11 repelling beads joined by 10 springs into a tree

Classical beads a to k move in three dimensions. Each of the springs ab, bc, bk, cd, de, dh, di, dj, ef, eg has the energy r²/2, and each of the 55 pairs of beads adds 1/r², r being their distance. Springs can cross. Enclose the lowest energy E₀.

Bounds are rounded outwards (lower ones down, upper ones up), the best c down, and energies in other dimensions up. Unless stated otherwise, gaps come from the printed bounds, and shares of the gap are rounded so that they add up.

For any w > 0, 1/r² ≥ m(w) − wr²/2 with m = √(2w), and equality at w = 2/r⁴. Giving each pair a weight w leaves Σ m(w) plus a quadratic form in the positions, with the matrix Ω = L − L(w), where L is the springs' graph Laplacian and L(w) that of the weights. So Ω ⪰ 0 proves E₀ ≥ Σ m(w).

Equal weights. The degrees are 1, 3, 2, 5, 3, 1, 1, 1, 1, 1, 1, and det(λ − L) = λ(λ − 1)⁴(λ⁶ − 16λ⁵ + 93λ⁴ − 240λ³ + 265λ² − 102λ + 11). Its lowest nonzero root, 0.1772, must cover the eigenvalue 11w of L(w), so w = 0.0161 (rounded down) and E₀ ≥ 9.86.

Paths. There are 10, 17, 14, 10, 4 pairs at graph distances D = 1, 2, 3, 4, 5. Try w = c/D⁴. By Cauchy–Schwarz a pair's r² is at most D times the sum of r² along a shortest path, so it loads each spring there by c/D³, shared equally among such paths. The loads, divided by c, are
de: 1 + 6/8 + 9/27 + 4/64 + 4/125 = 2.1778
cd: 1 + 5/8 + 8/27 + 10/64 + 4/125 = 2.1095
bc: 1 + 3/8 + 6/27 + 10/64 + 4/125 = 1.7855
dh di dj: 1 + 4/8 + 3/27 + 2/64 = 1.6424
ef eg: 1 + 2/8 + 4/27 + 1/64 + 2/125 = 1.4298
ab bk: 1 + 2/8 + 1/27 + 4/64 + 2/125 = 1.3655
Loads up to 1 keep Ω ⪰ 0, so c ≈ 0.4592. The unrounded c gives m ≈ 0.9583, 0.2396, 0.1065, 0.0599, 0.0383 and E₀ ≥ 15.89. Testing Ω directly allows c = 0.5846, for 17.93.

Free weights. E is convex in the Gram matrix of the beads, so its minimum in 10 dimensions is easy to find, and its unrounded distances give the best w, here rounded down.
pairs | D | r | w | m | r in 3D
ab bk | 1 | 1.305 | 0.689 | 1.1739 | 1.30–1.31
bc | 1 | 1.434 | 0.473 | 0.9726 | 1.44
cd | 1 | 1.566 | 0.332 | 0.8149 | 1.58
de | 1 | 1.606 | 0.3 | 0.7746 | 1.63
dh di dj | 1 | 1.397 | 0.525 | 1.0247 | 1.39–1.41
ef eg | 1 | 1.328 | 0.643 | 1.1340 | 1.33
ac ck | 2 | 2.464 | 0.0542 | 0.3292 | 2.47
ak | 2 | 2.052 | 0.112 | 0.4733 | 2.04
bd | 2 | 2.999 | 0.0247 | 0.2223 | 3.02
ce | 2 | 2.751 | 0.0349 | 0.2642 | 2.98
ch ci cj | 2 | 2.319 | 0.0691 | 0.3718 | 2.11–2.45
df dg | 2 | 2.671 | 0.0392 | 0.2800 | 2.70
eh ei ej | 2 | 2.366 | 0.0638 | 0.3572 | 2.16–2.54
fg | 2 | 2.006 | 0.123 | 0.4960 | 1.98
hi hj ij | 2 | 2.144 | 0.0946 | 0.4350 | 1.96–2.79
ad dk | 3 | 3.942 | 0.00828 | 0.1287 | 3.95–3.98
be | 3 | 4.075 | 0.00725 | 0.1204 | 4.36
bh bi bj | 3 | 3.569 | 0.0123 | 0.1568 | 3.33–3.73
cf cg | 3 | 3.684 | 0.0108 | 0.1470 | 3.67–4.21
fh fi fj gh gi gj | 3 | 3.272 | 0.0174 | 0.1865 | 3.05–3.83
ae ek | 4 | 4.957 | 0.00331 | 0.0814 | 5.05–5.45
ah ai aj hk ik jk | 4 | 4.442 | 0.00513 | 0.1013 | 4.18–4.90
bf bg | 4 | 4.902 | 0.00346 | 0.0832 | 4.86–5.63
af ag fk gk | 5 | 5.727 | 0.00185 | 0.0608 | 5.23–6.65
Ω has the diagonal 0.114, 1.073, 0.823, 2.673, 1.174, 0.125, 0.125, 0.096, 0.096, 0.096, 0.114, and exact elimination finds only the positive pivots 0.114, 0.226, 0.160, 0.464, 0.656, 0.001, 0.0007, 0.0007, 0.0005, 0.0002. So E₀ ≥ 19.85. Weights of 14 digits (0.01 s) give 19.87, and with the best of 150 descents in 3D,
19.87 ≤ E₀ ≤ 20.03.

Relative to the upper bound, the gap is 51% with equal weights, 21% with paths, 10% with the best c and 0.80% with free weights. The relaxed optimum spans 6 dimensions (numerically), with Σx² = 41.9, 7.76, 2.30, 2.30, 2.10, 2.01 along its principal axes. The trial has Σx² = 47.8, 9.29, 3.88. Of the gap, from unrounded values, 0.1% is the quadratic form Ω, and the tangents lose 99.9%, led by the rows of hi (48.7%), fh (11.4%) and eh (10.3%). The best energies found in 1D (29.15) and in 2D (20.55) obey the same bound.